Slowest relaxation of a stirred mixture of 4 species

N particles react by
2A ⇌ A + B, k = 1 forward, 1 back
2A ⇌ 2B, k = 3 forward, 3 back
A + C ⇌ B + C, k = 2 forward, 2 back
A + D ⇌ B + C, k = 2 forward, 1 back
B + C ⇌ B + D, k = 2 forward, 4 back
2C ⇌ C + D, k = 3 forward, 6 back
C + D ⇌ 2D, k = 3 forward, 6 back
at rates k·nn′/N, or k·n(n − 1)/N for like reactants. Bound the master equation's least nonzero decay rate Δ, over all compositions, as N → ∞.

All bounds are rounded outwards (lower ones down, upper ones up). The percentage width comes from the printed bounds.

Write dp/dt = −Hp/N. Detailed balance holds at A:B:C:D = 1:1:2:1, so H is similar to a sum of positive terms hᵢⱼ, one for each pair of particles. It conserves n(C) + n(D). Two particles: H = [[8,−1,−6], [−2,1,0], [−6,0,6]] on AA,AB,BB; H = [[2,0,−2,0], [0,2,−1,0], [−2,−2,5,−4], [0,0,−2,4]] on AC,AD,BC,BD; H = [[6,−6,0], [−6,9,−12], [0,−3,12]] on CC,CD,DD. So a pair term has norm 18.

Upper bounds. The fractions obey a′ = −7a² + ab − 2ac − 2ad + 6b² + 3bc, b′ = 7a² − ab + 2ac + 2ad − 6b² − 3bc, c′ = 2ad − 3bc + 4bd − 3c² + 3cd + 6d², d′ = −2ad + 3bc − 4bd + 3c² − 3cd − 6d². Near an equilibrium, linear observables are eigenfunctions up to an error of order 1/√N, so each nonzero eigenvalue x of the linearized dynamics is at least Δ. Among the species present, its matrix is minus the Jacobian. For absent species it is instead minus the rate matrix of one such particle in that background, which counts as lost when a reaction leaves two of them. A search for equilibria with low x gave these examples. By composition A:B:C:D,
1:1:0:0 has [[13,−13,0,0], [−13,13,0,0], [0,0,3,−6], [0,0,−3,6]]/2, x²(2x − 9)(x − 13) = 0, so Δ ≤ 9/2.
0:0:2:1 has [[2,−2,0,0], [−2,2,0,0], [0,0,3,−6], [0,0,−3,6]], x²(x − 4)(x − 9) = 0, so Δ ≤ 4.
1:1:12:6 has [[49,−49,−1,2], [−49,49,1,−2], [−12,12,57,−114], [12,−12,−57,114]]/20, x²(200x² − 2690x + 8343) = 0, so Δ ≤ 4.852.
1:1:2:1 has [[19,−19,−1,2], [−19,19,1,−2], [−2,2,12,−24], [2,−2,−12,24]]/5, x²(25x² − 370x + 1356) = 0, so Δ ≤ (37 − √13)/5 ≤ 6.679.
1:1:4:2 has [[25,−25,−1,2], [−25,25,1,−2], [−4,4,21,−42], [4,−4,−21,42]]/8, x²(32x² − 452x + 1563) = 0, so Δ ≤ (113 − √265)/16 ≤ 6.046.

Lower bounds. H² sums products of pair terms that coincide (≥ 0), share one particle (T) or are disjoint (R ≥ 0). If T + tR ≥ κH for n particles and some fixed t, averaging over the n-subsets of N particles gives T + tR(n − 3)/(N − 3) ≥ κH(N − 2)/(n − 2). For large N the left side is at most H², so Δ ≥ κ/(n − 2). For n = 3, κ is the least generalized eigenvalue away from the zero mode. On the classes of connected states on which H acts:
AAA,AAB,ABB,BBB: H = [[24,−2,−6,0], [−6,10,−2,−18], [−18,−2,8,0], [0,−6,0,18]], T = [[390,−38,−104,36], [−114,116,6,−252], [−312,6,98,0], [36,−84,0,216]], 7κ³ − 228κ² + 2161κ − 5184 = 0, κ = 3.642
AAC,AAD,ABC,ABD,BBC,BBD: H = [[12,0,−3,0,−6,0], [0,12,−1,−1,0,−6], [−6,−4,8,−4,−4,0], [0,−2,−2,7,−2,0], [−6,0,−2,−2,16,−8], [0,−6,0,0,−4,14]], T = [[80,4,−25,16,−72,48], [2,72,−11,−10,30,−72], [−50,−44,52,−16,−36,40], [16,−20,−8,30,−24,8], [−72,60,−18,−24,186,−168], [24,−72,10,4,−84,144]], κ = 1.400
ACC,ACD,ADD,BCC,BCD,BDD: H = [[10,−6,0,−4,0,0], [−6,13,−12,−2,−2,0], [0,−3,16,0,−1,0], [−4,−2,0,16,−10,0], [0,−2,−4,−10,18,−20], [0,0,0,0,−5,20]], T = [[64,−44,0,−64,44,0], [−44,82,−96,0,−20,24], [0,−24,104,16,−21,12], [−64,0,64,226,−210,128], [44,−20,−84,−210,316,−436], [0,6,12,32,−109,272]], (11κ − 76)(380κ⁴ − 14333κ³ + 170844κ² − 751251κ + 1055222) = 0, κ = 2.799
CCC,CCD,CDD,DDD: H = [[18,−12,0,0], [−18,24,−24,0], [0,−12,30,−36], [0,0,−6,36]], T = [[324,−324,216,0], [−486,702,−864,648], [162,−432,918,−1620], [0,54,−270,972]], (κ − 9)(2κ − 45)(κ − 36) = 0, κ = 9
So Δ ≥ 1.40.
For n = 4, t = 1, κ is the least generalized eigenvalue away from the zero mode. On the classes of connected states on which H acts:
AAAA,AAAB,AABB,ABBB,BBBB: H = [[48,−3,−6,0,0], [−12,27,−4,−18,0], [−36,−6,18,−3,−36], [0,−18,−2,21,0], [0,0,−6,0,36]], T + R = [[1944,−162,−300,72,216], [−648,798,−48,−600,144], [−1800,−72,600,−18,−1440], [288,−600,−12,546,0], [216,36,−240,0,1080]], κ = 9.105
the 8 states connected to AAAC: κ = 6.154
the 9 states connected to AACC: κ = 8.042
the 8 states connected to ACCC: κ = 6.640
CCCC,CCCD,CCDD,CDDD,DDDD: H = [[36,−18,0,0,0], [−36,45,−36,0,0], [0,−27,54,−54,0], [0,0,−18,63,−72], [0,0,0,−9,72]], T + R = [[1512,−1188,576,0,0], [−2376,2970,−2952,1728,0], [864,−2214,3996,−5292,3456], [0,432,−1764,4590,−8208], [0,0,144,−1026,4752]], (κ − 18)(κ − 42)(κ − 66)(κ − 90) = 0, κ = 18
So Δ ≥ 3.07.

Lower bounds on Δ as n grows. Knabe's version uses only the n-particle gap ε and the pair term's norm, and the other columns are κ/(n − 2):
n | largest matrix | gap ε of H ≥ | Knabe (ε − 18)/(n − 2) | t = 0 | t = 1 | t = 100 | seconds
3 | 6 | 5.462 | none | 1.40 | 1.40 | 1.40 | 0.04
4 | 9 | 10.92 | none | 2.77 | 3.07 | 3.46 | 0.06
5 | 12 | 15.29 | none | 3.26 | 3.52 | 3.66 | 0.07
7 | 20 | 23.32 | 1.064 | 3.60 | 3.69 | 3.80 | 0.09
10 | 36 | 35.34 | 2.1675 | 3.64 | 3.80 | 3.88 | 0.1
15 | 72 | 55.35 | 2.87 | 3.64 | 3.87 | 3.927 | 0.2
25 | 182 | 95.36 | 3.36 | 3.64 | 3.930 | 3.959 | 2

So 3.959 ≤ Δ ≤ 4, a width of 1.0% of the upper bound. A worst state (uncertified) at n = 25, t = 100 has mean composition 2:2:64:32%, against 0:0:67:33% for the best equilibrium above.